Intermediate Hamiltonians for the soft-core Coulomb potential

In the continuum in three dimensions, H = −½∇² + V(r) in atomic units, with V(r) = −1/√(r² + 0.25). Bound the lowest level E with ℓ = 0 and with ℓ = 1, by splitting off a solvable Coulomb Hamiltonian H₀ and projecting the rest on N functions. Errors, in brackets, are relative to the binding energy.

Bounds are rounded outwards (lower ones down, upper ones up), and the Sturmians' κ and Z in the safe direction. Errors come from the printed numbers.

Write H = H₀ + W with W > 0. By Cauchy–Schwarz, W ≥ Σ|i⟩(B⁻¹)ᵢⱼ⟨j| for any N functions, where Bᵢⱼ = ⟨i|1/W|j⟩. Bazley takes H₀'s lowest eigenstates, so the levels are bounded below by those of an N×N matrix, but capped at the first level of H₀ that is left out. Ritz's upper bound uses ⟨i|W|j⟩ in place of B⁻¹. Integrals and eigenvalues are enclosed in interval arithmetic, and errors are measured from the middle of a validated node count's interval. The tables give that matrix's lowest eigenvalue, the cap, and the resulting bounds.

For ℓ = 0, −0.35712578 < E < −0.35712577, and the next level is between −0.1061 and −0.1060. The base potential −1.05/r leaves W = 1.05/r − 1/√(0.25 + r²). H₀'s levels begin −0.55125, −441/3200 and −49/800, and its first two reduced radial functions are r e^(−21r/20) and (1 − 21r/40)r e^(−21r/40). In the first, ⟨1/W⟩ ≈ 15.64397, whose inverse 0.0639224 replaces ⟨W⟩ ≈ 0.290260. For N = 2, with normalized functions, B ≈ [[15.64397, −10.71271], [−10.71271, 105.7989]] and B⁻¹ ≈ [[0.0686849, 0.00695471], [0.00695471, 0.0101561]].
N | matrix's lowest | cap | lower | Ritz | lower, next level
1 | −0.4873 | −441/3200 | −0.488 (37%) | −0.260 (27%) | −0.138 (30%)
2 | −0.4827 | −49/800 | −0.483 (35%) | −0.299 (16%) | −0.128 (21%)
3 | −0.4814 | −441/12800 | −0.482 (35%) | −0.304 (15%) | −0.127 (20%)
4 | −0.4808 | −0.02205 | −0.481 (35%) | −0.306 (14%) | −0.127 (20%)
6 | −0.4804 | −9/800 | −0.481 (35%) | −0.307 (14%) | −0.127 (20%)

The deeper base −5.9/r, tuned for N = 6, has the levels −17.405, −4.35125 and −3481/1800. In its lowest state, ⟨1/W⟩ ≈ 0.0473216, whose inverse 21.1320 replaces ⟨W⟩ ≈ 33.0429. For N = 2, with normalized functions, B ≈ [[0.0473216, −0.0190558], [−0.0190558, 0.203324]] and B⁻¹ ≈ [[21.9608, 2.05820], [2.05820, 5.11116]].
N | matrix's lowest | cap | lower | Ritz | lower, next level
1 | 3.727 | −4.35125 | −4.36 (1120%) | 15.7 (4500%) | −4.36 (4010%)
2 | −0.1419 | −3481/1800 | −1.94 (443%) | 0.088 (125%) | −1.94 (1730%)
3 | −0.36356 | −1.0878125 | −1.088 (205%) | −0.331 (7.3%) | −1.088 (926%)
4 | −0.3710 | −0.6962 | −0.697 (95%) | −0.3488 (2.3%) | −0.697 (557%)
6 | −0.3711 | −3481/9800 | −0.372 (4.2%) | −0.3490 (2.3%) | −0.356 (236%)
The cap sets the lower bound on E at N = 1, 2, 3 and 4.

Bound Coulomb states are not complete, but the Sturmians Sₙ, which are r e^(−κr) times Laguerre polynomials orthonormal in the weight 1/r, are. With a base −Z/r, they make H₀ + ½κ² diagonal, with entries κ(n + 1) − Z for n = 0, 1, …. Projecting W on Sₙ/r then proves E ≥ −½κ² if that diagonal plus B⁻¹ is positive, and no omitted entry is negative. Any Z ≥ 1 keeps W positive, and Z is taken about as large as the omitted entries allow. The Ritz column uses its own κ, at which −½κ² is its result. For N = 1, κ = 0.8498 and Z = 1.69 give the entries −0.8402 and 0.0096, and B⁻¹ ≈ 0.840260 lifts the first to 0.000060. For N = 2, κ = 0.8459 and Z = 2.5 give the entries −1.6541, −0.8082 and 0.0377. Then B ≈ [[0.6012929, −0.04509647], [−0.04509647, 0.6142798]], and the sum [[0.0181906, 0.122769], [0.122769, 0.828736]] has determinant 3.0×10⁻⁶.
N | κ | Z | lower | Sturmian Ritz | time
1 | 0.8498 | 1.69 | −0.3611 (1.1%) | −0.338 (5.4%) | 0.2 s
2 | 0.8459 | 2.5 | −0.35778 (0.18%) | −0.3538 (0.93%) | 0.5 s
3 | 0.84532 | 3.3 | −0.35729 (0.046%) | −0.35625 (0.25%) | 0.9 s
4 | 0.845171 | 4.2 | −0.357158 (0.0090%) | −0.35686 (0.074%) | 1.1 s
6 | 0.8451366 | 5.9 | −0.3571280 (0.00062%) | −0.357101 (0.0069%) | 1.9 s
From below, one Sturmian beats the best result with six bound states.

For ℓ = 1, −0.12088665 < E < −0.12088664, and the next level is between −0.05436 and −0.05435. With the base −1.05/r, H₀'s levels begin −441/3200, −49/800 and −441/12800, and its first two reduced radial functions are r²e^(−21r/40) and (1 − 7r/40)r²e^(−7r/20). In the first, ⟨1/W⟩ ≈ 85.18724, whose inverse 0.0117388 replaces ⟨W⟩ ≈ 0.0182683. For N = 2, with normalized functions, B ≈ [[85.18724, −35.52638], [−35.52638, 233.0904]] and B⁻¹ ≈ [[0.0125356, 0.00191062], [0.00191062, 0.00458139]].
N | matrix's lowest | cap | lower | Ritz | lower, next level
1 | −0.12607 | −49/800 | −0.1261 (4.3%) | −0.1195 (1.1%) | −0.0613 (13%)
2 | −0.12533 | −441/12800 | −0.1254 (3.7%) | −0.12005 (0.69%) | −0.0567 (4.3%)
3 | −0.12509 | −0.02205 | −0.1251 (3.5%) | −0.12016 (0.60%) | −0.0564 (3.8%)
4 | −0.12498 | −49/3200 | −0.1250 (3.4%) | −0.12021 (0.56%) | −0.0562 (3.4%)
6 | −0.12488 | −441/51200 | −0.1249 (3.3%) | −0.12025 (0.53%) | −0.0562 (3.4%)

The deeper base −3.9/r, tuned for N = 6, has the levels −1.90125, −0.845 and −0.4753125. In its lowest state, ⟨1/W⟩ ≈ 0.431292, whose inverse 2.31861 replaces ⟨W⟩ ≈ 2.98062. For N = 2, with normalized functions, B ≈ [[0.4312920, −0.1583476], [−0.1583476, 1.099766]] and B⁻¹ ≈ [[2.44802, 0.352474], [0.352474, 0.960035]].
N | matrix's lowest | cap | lower | Ritz | lower, next level
1 | 0.4174 | −0.845 | −0.845 (599%) | 1.08 (993%) | −0.845 (1450%)
2 | −0.0824 | −0.4753125 | −0.476 (294%) | −0.060 (50%) | −0.476 (776%)
3 | −0.11954 | −0.3042 | −0.305 (152%) | −0.1178 (2.6%) | −0.305 (461%)
4 | −0.121054 | −0.21125 | −0.212 (75%) | −0.12067 (0.18%) | −0.212 (290%)
6 | −0.121062 | −0.118828 | −0.12107 (0.15%) | −0.12068 (0.17%) | −0.1189 (119%)
The cap sets the lower bound on E at N = 1, 2, 3 and 4.

With Sturmians, the entries are κ(n + 2) − Z. For N = 1, κ = 0.49196 and Z = 1.47 give the entries −0.48608 and 0.00588, and B⁻¹ ≈ 0.486098 lifts the first to 0.000018. For N = 2, κ = 0.491778 and Z = 1.96 give the entries −0.976444, −0.484666 and 0.007112. Then B ≈ [[1.0238927, −0.015489272], [−0.015489272, 1.0193598]], and the sum [[0.00044540, 0.014844], [0.014844, 0.49657]] has determinant 8.3×10⁻⁷.
N | κ | Z | lower | Sturmian Ritz | time
1 | 0.49196 | 1.47 | −0.12102 (0.11%) | −0.12068 (0.17%) | 0.2 s
2 | 0.491778 | 1.96 | −0.120923 (0.030%) | −0.120810 (0.063%) | 0.6 s
3 | 0.491737 | 2.4 | −0.120903 (0.014%) | −0.120849 (0.031%) | 1 s
4 | 0.491719 | 2.9 | −0.1208938 (0.0059%) | −0.120866 (0.017%) | 1.2 s
6 | 0.4917079 | 3.9 | −0.1208884 (0.0015%) | −0.1208800 (0.0055%) | 2.0 s
From below, one Sturmian beats the best result with six bound states.